Sturmian bounds for He₂H₆⁹⁺ as a piece of the triangular lattice

Nuclei 1–8, of charges 1, 1, 1, 2, 2, 1, 1, 1, are fixed in the xy plane at (0,2), (2,0), (2,2), (3,1), (5,1), (6,0), (6,2) and (8,2), with x in units of 0.4 and y in units of 0.4√3. An electron in ℝ³, at distances r₁, …, r₈ from them, has H = −½Δ − 1/r₁ − 1/r₂ − 1/r₃ − 2/r₄ − 2/r₅ − 1/r₆ − 1/r₇ − 1/r₈ in atomic units. We enclose its ground energy E.

Bounds are rounded outwards (lower ones down, upper ones up), and the ratios Mv/v up for E's lower bound and down for its upper one. Gaps and percentages of −E come from the printed bounds.

The point group C₂v makes the sites within {1,8}, {2,6}, {3,7} and {4,5} equivalent. The table gives the distances Rᵢⱼ, the potential of the other charges Zⱼ, and ⟨H⟩ (rounded up) in each nucleus's own 1s orbital. Distances, overlaps and matrices are shown rounded, but used unrounded.
site | to 1 | to 2 | to 3 | to 4 | to 5 | to 6 | to 7 | to 8 | Σ Zⱼ/Rᵢⱼ | 1s energy
1 | 0 | 1.6 | 0.8 | 1.39 | 2.12 | 2.77 | 2.4 | 3.2 | 5.35 | −5.05
2 | 1.6 | 0 | 1.39 | 0.8 | 1.39 | 1.6 | 2.12 | 2.77 | 6.75 | −5.85
3 | 0.8 | 1.39 | 0 | 0.8 | 1.39 | 2.12 | 1.6 | 2.4 | 7.43 | −6.14
4 | 1.39 | 0.8 | 0.8 | 0 | 0.8 | 1.39 | 1.39 | 2.12 | 7.64 | −9.07
Site 4 gives E ≤ −9.07, and merging all 10 units of charge gives E ≥ −50.

In the inner product of −½Δ + k²/2, k/rᵢ = Σₙ Pᵢₙ/n, where Pᵢₙ projects on the n² Sturmians of shell n about site i (hydrogen orbitals, all with exponent k). So H ≥ −k²/2 exactly when K = Σ ZᵢPᵢₙ/n is at most k (Birman–Schwinger). Past shell N, replacing 1/n by 1/(N+1) raises K and gives a lower bound on E, while replacing it by 0 gives an upper bound. As Σₙ Pᵢₙ = 1, either leaves a finite matrix.

For N = 1, K ≤ 5 + ½Σ ZᵢPᵢ₁, and that sum's nonzero eigenvalues are those of Mᵢⱼ = S(Rᵢⱼ)Zⱼ, with the overlap S(R) = (1+kR)e^(−kR). For a positive v, the top one lies between the least and greatest (Mv)ᵢ/vᵢ (Collatz–Wielandt). At k = 6.1, S(0.8) = 0.045, S(1.39) = 0.0020, S(1.6) = 0.00062 and the rest are under 0.0005. Here are M, with its columns summed over equivalent sites, and a v:
M | 1,8 | 2,6 | 3,7 | 4,5 | v | Mv/v
1 | 1.000 | 0.001 | 0.045 | 0.004 | 1 | 1.050
2 | 0.001 | 1.001 | 0.002 | 0.093 | 1 | 1.097
3 | 0.045 | 0.002 | 1.001 | 0.093 | 1 | 1.141
4 | 0.002 | 0.047 | 0.047 | 2.089 | 1 | 2.185
So K ≤ 5 + 2.185/2 ≤ 6.1, and E ≥ −18.605.
For the upper bound, K ≥ Σ ZᵢPᵢ₁. At k = 2.95, S(0.8) = 0.317, S(1.39) = 0.085, S(1.6) = 0.051, S(2.12) = 0.014, S(2.4) = 0.0068, S(2.77) = 0.0026 and S(3.2) = 0.00083. Here are M, with its columns summed over equivalent sites, and a v:
M | 1,8 | 2,6 | 3,7 | 4,5 | v | Mv/v
1 | 1.001 | 0.054 | 0.324 | 0.199 | 0 | –
2 | 0.054 | 1.051 | 0.099 | 0.805 | 2 | 3.163
3 | 0.324 | 0.099 | 1.051 | 0.805 | 2 | 3.163
4 | 0.099 | 0.403 | 0.403 | 2.635 | 5 | 2.956
So K reaches 2.956 ≥ 2.95, and E ≤ −4.35125.

More shells, with k tuned, give these bounds in interval arithmetic. Only functions invariant under C₂v are needed, as the ground state is positive.
N | functions | tail 10/(N+1) | lower | upper | gap/(−E) | time
1 | 4 | 5 | −18.4 | −4.4 | 142% | 20 ms
2 | 16 | 10/3 | −12.2 | −6.4 | 59% | 20 ms
3 | 40 | 5/2 | −10.6 | −8.0 | 26% | 20 ms
4 | 80 | 2 | −10.2 | −9.0 | 12% | 30 ms
6 | 224 | 10/7 | −9.95 | −9.69 | 2.6% | 70 ms
8 | 480 | 10/9 | −9.904 | −9.820 | 0.85% | 0.2 s
12 | 1456 | 10/13 | −9.886 | −9.860 | 0.26% | 2.1 s
13 | 1820 | 5/7 | −9.884 | −9.863 | 0.21% | 3.5 s
From N = 8 to 13 the gap falls like N^−2.9. The upper bound passes site 4's −9.07 by N = 6. An uncertified Ritz calculation in 398 Gaussians gives −9.876.

A cut only misprices the weight beyond it. Here, uncertified, are the N = 13 trial state's weights ⟨Pᵢₙ⟩ in percent, the Gaussians' ⟨1/rᵢ⟩ = −∂E/∂Zᵢ, and the same derivative of the N = 2 lower bound.
site | n=1 | 2 | 3 | 4 | 5 | 6 | 7 | n>7 | ⟨1/rᵢ⟩ | at N=2
1 | 0.2 | 1.7 | 8.6 | 21.7 | 28.4 | 19.7 | 8.8 | 10.9 | 0.594 | 1.37
2 | 3.3 | 16.5 | 34.4 | 28.1 | 10.1 | 3.2 | 1.4 | 3.0 | 0.954 | 1.47
3 | 4.3 | 18.0 | 34.2 | 26.8 | 9.5 | 3.0 | 1.3 | 2.9 | 0.986 | 1.48
4 | 43.8 | 32.7 | 16.5 | 4.9 | 0.9 | 0.4 | 0.2 | 0.6 | 1.95 | 2.89
So ⟨−½Δ⟩ ≈ −9.876 + 2×0.594 + 2×0.954 + 2×0.986 + 4×1.95 ≈ 3.0. Cutting only some sites from 8 shells to 2 drops the lower bound from −9.904 to −10.75 for {1,8} (8.6% of −E), −10.25 for {2,6} (3.5%), −10.24 for {3,7} (3.4%) and −10.03 for {4,5} (1.3%).